Handy–Bessis bounds for the potential 4/r inside a hard wall at r = 3 (five dimensions, ℓ = 1)

A particle in five dimensions has H = p² + V(r) inside a hard wall at r = 3, with V = 4/r and ħ = 2m = 1. Its angular momentum is ℓ = 1. Bound the lowest level of this sector, E₀.

Bounds, including derived ones, are rounded outwards (lower ones down, upper ones up). Widths and widening factors come from the printed numbers.

The reduced radial function u obeys −u″ + Uu = Eu, with U = 6r⁻² + 4r⁻¹, and vanishes at the origin like r³. The lowest state has no node, so μₜ = ∫rᵗ Gu dr, with G = r³, are the moments of a positive measure. For a test function Gh, (H − E)Gh = GR with
  R = −h″ − 6r⁻¹h′ + (4r⁻¹ − E)h.
At E = E₀, ∫GRu dr = −σh(3), where σ = r³ |u′| at r = 3. Taking h = rᵗ gives
  −Eμₜ + 4μₜ₋₁ − t(t + 5)μₜ₋₂ + σ·3ᵗ = 0
With μ₀ = 1, in terms of E and μ₁,
  σ = (−8 + 3E + 2Eμ₁)/9
  μ₋₁ = (4 + 3E − Eμ₁)/18

Their Hankel matrix must be positive, also when weighted by 3r⁻¹ − 1. Where that fails, some h has R > 0 and is not negative at a wall, which the integral above forbids at E₀. At E = 5.6,
  h = −r⁴ + 30r³ − 150r² + 131r + 228.02
  h′ = −4r³ + 90r² − 300r + 131
  h″ = −12r² + 180r − 300
  R = 5.6r⁴ − 172r³ + 996r² − 2053.6r + 1347.088 + 126.08r⁻¹
R is positive for 0 < r < 3, with minimum 0.12 at r ≈ 1.94. As h > 0 too, the local energy E + R/h exceeds E, and E₀ > 5.6 (Barta).
At E = 5.812,
  h = r⁶ − 20r⁵ + 134r⁴ − 357r³ + 283r² − 12.3r + 405.91
  h′ = 6r⁵ − 100r⁴ + 536r³ − 1071r² + 566r − 12.3
  h″ = 30r⁴ − 400r³ + 1608r² − 2142r + 566
  R = −5.812r⁶ + 120.24r⁵ − 924.808r⁴ + 3610.884r³ − 7896.796r² + 9771.4876r − 6370.34892 + 1697.44r⁻¹
R is positive for 0 < r < 3, with minimum 0.018 at r ≈ 2.00. Also h > 0, so E₀ > 5.812.
At E = 5.9,
  h = r⁴ − 14r³ + 60.3r² − 83r + 3.31
  h′ = 4r³ − 42r² + 120.6r − 83
  h″ = 12r² − 84r + 120.6
  R = −5.9r⁴ + 86.6r³ − 447.77r² + 1066.9r − 1195.729 + 511.24r⁻¹
R is positive for 0 < r < 3, with minimum 0.079 at r ≈ 2.45. Here h(3) = 0.01, and h changes sign at r ≈ 0.0411 and just inside the wall. Kept only where h < 0, so that hR < 0, the test function is a trial state of energy below E, so E₀ < 5.9.
The table has the best bounds found as more moments are used, each with an exactly checked h. Diagonalization guides the search for E. The interval's width is relative to the first excitation energy in this sector, E₁ − E₀ ≈ 6.04.

moments up to | matrix size | E₀ | width | seconds
r² | 2 | ≥ 5.33 | — | 0.02
r⁴ | 3 | [5.63, 5.88] | 0.041 | 0.03
r⁶ | 4 | [5.8134, 5.825] | 0.0019 | 0.03
r⁸ | 5 | [5.81578, 5.81609] | 5.1×10⁻⁵ | 0.03
r¹⁰ | 6 | [5.8160016, 5.8160075] | 9.8×10⁻⁷ | 0.04
r¹² | 7 | [5.81600332, 5.81600341] | 1.5×10⁻⁸ | 0.04

With moments up to r⁴: leaving out the matrix weighted by 3r⁻¹ − 1 widens the interval to [5.55, 6.4], by a factor of 3.4.

Let E* be the lowest level for ℓ = 2. With test functions r⁴ h, and now μₜ = ∫rᵗ r⁴ u dr and σ = r⁴ |u′| at r = 3,
  R = −h″ − 8r⁻¹h′ + (4r⁻¹ − E)h
  −Eμₜ + 4μₜ₋₁ − t(t + 7)μₜ₋₂ + σ·3ᵗ = 0
  σ = −0.8 + 0.4E + 0.2Eμ₁
  μ₋₁ = 0.2 + 0.15E − 0.05Eμ₁
At E = 7.2,
  h = −r⁴ + 11r³ − 34r² + 6.5r + 70.52
  h′ = −4r³ + 33r² − 68r + 6.5
  h″ = −12r² + 66r − 68
  R = 7.2r⁴ − 83.2r³ + 332.8r² − 512.8r + 130.256 + 230.08r⁻¹
R is positive for 0 < r < 3, with minimum 0.081 at r ≈ 2.13. Also h > 0, so E* > 7.2.
At E = 7.45,
  h = r⁴ − 10.85r³ + 39.4r² − 48.3r + 2.251
  h′ = 4r³ − 32.55r² + 78.8r − 48.3
  h″ = 12r² − 65.1r + 78.8
  R = −7.45r⁴ + 84.8325r³ − 380.93r² + 842.935r − 919.16995 + 395.404r⁻¹
R is positive for 0 < r < 3, with minimum 0.0088 at r ≈ 2.50. Here h(3) = 0.001, and h changes sign at r ≈ 0.0485 and just inside the wall, so E* < 7.45.
Moments up to r¹² put E* in [7.42005869, 7.42005875], and E* − E₀ in [1.60405528, 1.60405543].